Three Coulomb attractions of strengths 1, 2 and 6 between masses 1, 1 and ∞

In the 3D continuum (ħ = 1), three particles with masses 1, 1 and ∞ have
H = p₁²/2 + p₂²/2 − 1/r₁₂ − 2/r₁₃ − 6/r₂₃.
E is the bottom of the spectrum, with particle 3 fixed, with no exchange symmetry imposed.

Final and intermediate bounds are rounded outwards (lower ones down, upper ones up), with their coefficients rounded in the safe direction and the minima after the result to the nearest. Gaps come from the printed bounds.

1. Pairs. If the momentum k is conjugate to a separation r, then ak² − g/r is a hydrogen atom, so at least −g²/(4a). A sum of such terms is at least the sum of their minima. If each particle splits its kinetic energy equally among its pairs, they get a = 1/2, 1/4, 1/4, and E ≥ −(1/(1/2) + 4/(1/4) + 36/(1/4))/4 = −40.5.

2. Better shares. Each of these momenta is conjugate to its pair's separation, and is squared using p₃ as a name for −p₁ − p₂:
k₁₂ = 0.8p₁ − p₂/5, k₁₂² = 0.8p₁² + p₂²/5 − 0.16p₃²
k₁₃ = p₁, k₁₃² = p₁²
k₂₃ = 0.94p₂ − 0.06p₃, k₂₃² = −0.0564p₁² + 0.94p₂² + 0.06p₃²
The kinetic energy is at least 0.186k₁₂² + 0.378k₁₃² + 0.492k₂₃², term by term:
p₁²: 0.8·0.186 + 0.378 − 0.0564·0.492 ≤ 1/2
p₂²: 0.2·0.186 + 0.94·0.492 ≤ 1/2
p₃²: −0.16·0.186 + 0.06·0.492 ≤ 0
So E ≥ −(1/0.186 + 4/0.378 + 36/0.492)/4 ≥ −22.29.

3. Local energy. The positive ψ = exp(−r₁₂/2 − 2r₁₃ − 6r₂₃) cancels every 1/r, and by Barta's inequality E is at least the least value of
Hψ/ψ = −1/4 − 2 − 18 − cos θ₁ − 3·cos θ₂,
where θᵢ is the triangle's angle at i. The cosine terms are largest on a line with particle 3 in the middle, where they give 3 + 1 = 4. So E ≥ −24.25.

4. A trial state. Any state's mean energy bounds E from above. Put r₁₂ = x + y, r₁₃ = x + z, r₂₃ = y + z, with volume r₁₂r₁₃r₂₃ dx dy dz. For the weight exp(−αx − βy − γz), let Π = αβγ. In units of 1/Π³, the overlap (the integral of 1) is 2(α + β + γ)(αβ + αγ + βγ) − 4Π, and the integral of 1/r₁₂ is 2α²β² + (α + β + γ)Π. By parts, ψ = e^(−F) has ⟨p²⟩ = ⟨∇²F⟩/2. Take ψ = exp(−r₁₂/2 − 3r₁₃ − 15r₂₃/2).
ψ² has (α, β, γ) = (7, 16, 21), Π = 2352 and overlap 2·44·595 − 4·2352 = 42952. 1/r₁₂ gives 2·112² + 103488 = 128576, 1/r₁₃ gives 2·147² + 103488 = 146706 and 1/r₂₃ gives 2·336² + 103488 = 329280.
Then p₁² gives (1/2)·128576 + 3·146706 = 504406 and p₂² gives (1/2)·128576 + (15/2)·329280 = 2533888. The kinetic energy is (1/2)·504406 + (1/2)·2533888 = 1519147 and the net attraction is 128576 + 2·146706 + 6·329280 = 2397668.
Multiplying the exponents by λ gives ⟨H⟩ ≤ 35.369λ² − 55.822λ. At λ ≈ 0.7891, E ≤ −55.822²/(4·35.369) ≤ −22.02.

Result: −22.29 ≤ E ≤ −22.02. Relative to the trial state's total binding, 22.02, the gaps are 83.9% (equal shares), 1.2% (tuned shares) and 10.1% (local energy). A large basis gives −22.06 (uncertified), 0.23 above the lower bound and 0.04 below the upper.

In the trial state at λ = 0.7891, ⟨p₁²⟩ ≈ 7.3124, ⟨p₂²⟩ ≈ 36.734 and ⟨p₃²⟩ ≈ 42.182. The pair terms of step 2 then average:
12: 0.186·6.4476 − 2.3622 ≈ −1.16, against the minimum −1.34
13: 0.378·7.3124 − 2·2.6952 ≈ −2.63, against the minimum −2.65
23: 0.492·36.648 − 6·6.0494 ≈ −18.27, against the minimum −18.29

Second case. Three particles with masses 1, 1 and ∞ have
H = p₁²/2 + p₂²/2 − 1/r₁₂ − 3/r₁₃ − 4/r₂₃.

1. Pairs. If each particle splits its kinetic energy equally among its pairs, they get a = 1/2, 1/4, 1/4, and E ≥ −(1/(1/2) + 9/(1/4) + 16/(1/4))/4 = −25.5.

2. Better shares. Each of these momenta is conjugate to its pair's separation, and is squared using p₃ as a name for −p₁ − p₂:
k₁₂ = 0.6p₁ − 0.4p₂, k₁₂² = 0.6p₁² + 0.4p₂² − 0.24p₃²
k₁₃ = p₁, k₁₃² = p₁²
k₂₃ = 0.91p₂ − 0.09p₃, k₂₃² = −0.0819p₁² + 0.91p₂² + 0.09p₃²
The kinetic energy is at least 75k₁₂²/424 + 0.4325k₁₃² + 25k₂₃²/53, term by term:
p₁²: 0.6·(75/424) + 0.4325 − 0.0819·(25/53) = 1/2
p₂²: 0.4·(75/424) + 0.91·(25/53) = 1/2
p₃²: −0.24·(75/424) + 0.09·(25/53) = 0
So E ≥ −(1/(75/424) + 9/0.4325 + 16/(25/53))/4 ≥ −15.10.

3. Local energy. The positive ψ = exp(−r₁₂/2 − 3r₁₃ − 4r₂₃) cancels every 1/r, and by Barta's inequality E is at least the least value of
Hψ/ψ = −1/4 − 9/2 − 8 − (3/2)·cos θ₁ − 2·cos θ₂,
where θᵢ is the triangle's angle at i. The cosine terms are largest on a line with particle 3 in the middle, where they give 2 + 3/2 = 7/2. So E ≥ −16.25.

4. A trial state. Take ψ = exp(−r₁₂/2 − 4r₁₃ − 5r₂₃).
ψ² has (α, β, γ) = (9, 11, 18), Π = 1782 and overlap 2·38·459 − 4·1782 = 27756. 1/r₁₂ gives 2·99² + 67716 = 87318, 1/r₁₃ gives 2·162² + 67716 = 120204 and 1/r₂₃ gives 2·198² + 67716 = 146124.
Then p₁² gives (1/2)·87318 + 4·120204 = 524475 and p₂² gives (1/2)·87318 + 5·146124 = 774279. The kinetic energy is (1/2)·524475 + (1/2)·774279 = 649377 and the net attraction is 87318 + 3·120204 + 4·146124 = 1032426.
Multiplying the exponents by λ gives ⟨H⟩ ≤ 23.396λ² − 37.196λ. At λ ≈ 0.7949, E ≤ −37.196²/(4·23.396) ≤ −14.78.

Result: −15.10 ≤ E ≤ −14.78. Relative to the trial state's total binding, 14.78, the gaps are 72.5% (equal shares), 2.2% (tuned shares) and 9.9% (local energy). A large basis gives −14.80 (uncertified).

Since ⟨k²⟩ ≥ ⟨1/r⟩², step 2 also shows that the true ground state has Σ a(⟨1/r⟩ − g/(2a))² ≤ 15.10 − 14.78 = 0.32. Hence
⟨1/r₁₂⟩ lies within √(0.32/(75/424)) of 1/(2·(75/424)), so between 1.48 and 4.18; the trial state has 2.50.
⟨1/r₁₃⟩ lies within √(0.32/0.4325) of 3/(2·0.4325), so between 2.60 and 4.33; the trial state has 3.44.
⟨1/r₂₃⟩ lies within √(0.32/(25/53)) of 4/(2·(25/53)), so between 3.41 and 5.07; the trial state has 4.18.